Two qubits with YY coupling, and two modes with transverse and quadrature coupling

With Pauli matrices X, Y, Z and untruncated oscillators a and b, in units of a's quantum,
H = 0.5(Z₁ + Z₂) + 0.5Y₁Y₂ + a†a + 0.5b†b + 0.5X₁(a + a†) + [(0.4iY₁ + 0.2iY₂)b† + h.c.].
Bound the ground energy E from below, by sums of squares and by constraints on the ground state's moments.

Bounds are rounded outwards (lower ones down, upper ones up). Gaps and percentages come from the printed numbers, unless stated otherwise.

H is real and commutes with Z₁Z₂(−1)^(a†a + b†b). A Ritz state with up to 10 quanta gives E ≤ −1.31773579, which is S ≈ 0.200 below the uncoupled level at −1.118. Dropping the squares A†A with A = 0.5X₁ + a and 0.5A†A with A = 0.8iY₁ + 0.4iY₂ + b leaves −0.65 + 0.5(Z₁ + Z₂) + 0.18Y₁Y₂, so E ≥ −1.6661, a gap of 1.7 S.

Any other squares A†A may be dropped too, if what remains acts on the qubits alone. Letting A combine a, a†, b, b† and qubit operators of the same symmetry gives −1.3571, closing 89% of that gap. Further terms in A, the best pair first, with the runners-up in brackets:
Z₁Z₂a and Z₁Z₂a†: −1.3230, 98% closed (in their place, the pair with Z₁a would reach about −1.3242 and that with Z₁b −1.3281).
Z₁b and Z₁b†: −1.3202, 99% closed (in their place, the pair with Z₁Z₂b would reach about −1.3208 and that with Y₁Y₂b −1.3221).
X₁X₂b and X₁X₂b†: −1.3189, 99.7% closed (in their place, the pair with Y₁Y₂b would reach about −1.3191 and that with iY₁X₂a −1.3194).

Pruned and rounded, such a certificate is H = R + Σ Qᵢⱼvᵢ†vⱼ, with Q positive semidefinite and given by its lower triangle:
v = (X₁, iY₁, iZ₁Y₂, a, a†, Z₁b, Z₁b†),
Q = [0.472; −0.25, 0.175; 0.185, −0.1, 0.087; 0.364, −0.092, 0.064, 0.943; 0.136, −0.092, 0.064, 0, 0.057; 0.273, −0.093, 0.16, 0.041, 0.094, 0.441; −0.127, 0.093, −0.04, −0.094, −0.041, 0, 0.059].
Expanding reproduces H's terms with oscillators, here up to adjoints:
X₁a: 0.364 + 0.136 = 0.5
iY₁b: −0.273 − 0.127 = −0.4
iY₂b: −0.16 − 0.04 = −0.2
a†a: 0.943 + 0.057 = 1
b†b: 0.441 + 0.059 = 0.5
iY₁a: 0.092 − 0.092 = 0
X₁b: −0.093 + 0.093 = 0
iZ₁Y₂a: −0.064 + 0.064 = 0
Z₁ab: −0.094 + 0.094 = 0
Z₁b†a: 0.041 − 0.041 = 0
What remains is R = −0.85 + 0.5Z₂ + 0.13Y₁Y₂, whose lowest eigenvalue gives E ≥ −1.367. This short version closes 86% of the first gap.

Allowing every A that is linear in the oscillators is the same as minimizing ⟨H⟩ over moments of degree 2 with all ⟨A†A⟩ ≥ 0, and gives −1.31838. An eigenstate also has ⟨[H, O]⟩ = 0, which that optimum violates. Of the most violated cases, these four gain most, with shares from unrounded bounds:
[H, X₁a] = −0.5 − X₁a + iY₁a − iZ₁Y₂a − 0.8(Z₁ab − Z₁b†a) has the mean 0.0068. Imposed alone, it closes 3.3% of what is left.
[H, X₁Z₂a] = −0.5Z₂ − X₁Z₂a + iY₁Z₂a + 0.4(X₁X₂ab − X₁X₂b†a) − 0.8(Z₁Z₂ab − Z₁Z₂b†a) has the mean −0.0062. Imposed alone, it closes 3.2% of what is left.
[H, iY₁a] = −0.5Z₁ + X₁a − iY₁a − Z₁a² − Z₁a†a has the mean 0.0054. Imposed alone, it closes 1.3% of what is left.
[H, iY₁Z₂a] = −0.5Z₁Z₂ − X₂a + X₁Z₂a − iY₁Z₂a − Z₁Z₂a² − Z₁Z₂a†a + 0.4i(Y₁X₂ab − Y₁X₂b†a) has the mean −0.0051. Imposed alone, it closes 1.0% of what is left.
A ground state has ⟨O†[H, O]⟩ ≥ 0 as well, since O cannot lower its energy. The cases that limit the fourth moments are
O = a²: ⟨X₁a†²a + 2a†²a²⟩ ≤ 0.
O = ab: ⟨0.4iY₁a†b†a + 0.2iY₂a†b†a + 0.5X₁a†b†b + 1.5a†b†ab⟩ ≤ 0.
O = b²: ⟨0.8iY₁b†²b + 0.4iY₂b†²b + b†²b²⟩ ≤ 0.

In the table O runs over the products whose commutator fits the degree, and ⟨Oᵢ†[H, Oⱼ]⟩ is a positive matrix.
constraints | moments | lower bound | gap/S | time
degree 2: squares | 65 | −1.31838 | 0.0032 | 20 ms
and [H, O] | 65 | −1.31812 | 0.0019 | 20 ms
and O†[H, O] | 65 | −1.31812 | 0.0019 | 60 ms
degree 4: squares alone | 291 | −1.31838 | 0.0032 | 0.3 s
and O†[H, O] for O = a², ab, b² | 291 | −1.3177405 | 2.4e-5 | 0.2 s
and [H, O] | 291 | −1.3177381 | 1.2e-5 | 0.3 s
and O†[H, O] | 291 | −1.31773580* | 5.0e-8 | 0.9 s
*Proved, but the solver was too inaccurate to tell whether these constraints give more.
Squares of degree 4 alone gain nothing, as their quartic terms cannot cancel. The solver's residuals are bounded with the ground state's ‖aᵏψ‖ ≤ 0.5ᵏ and ‖bᵏψ‖ ≤ 1.2ᵏ, which follow from taking those powers for O. Maximizing ⟨H⟩ under the last row's constraints gives E ≤ −1.3177357 with no trial state.

With ⟨H⟩ held below the Ritz bound, the sixth row encloses these moments of the equal mixture of ground states:
moment | first row's optimum (uncertified) | proved
⟨Z₁⟩ | −0.737 | [−0.7386, −0.7385]
⟨Z₂⟩ | −0.936 | [−0.9366, −0.9365]
⟨Y₁Y₂⟩ | −0.302 | [−0.3027, −0.3026]
⟨X₁a⟩ | −0.241 | [−0.2380, −0.2378]
⟨iY₁b⟩ | 0.246 | [0.2446, 0.2448]
⟨iY₂b⟩ | 0.012 | [0.0123, 0.0124]
⟨a²⟩ | 0.121 | [0.1189, 0.1190]
⟨a†a⟩ | 0.066 | [0.0642, 0.0643]
⟨b†b⟩ | 0.092 | [0.0909, 0.0911]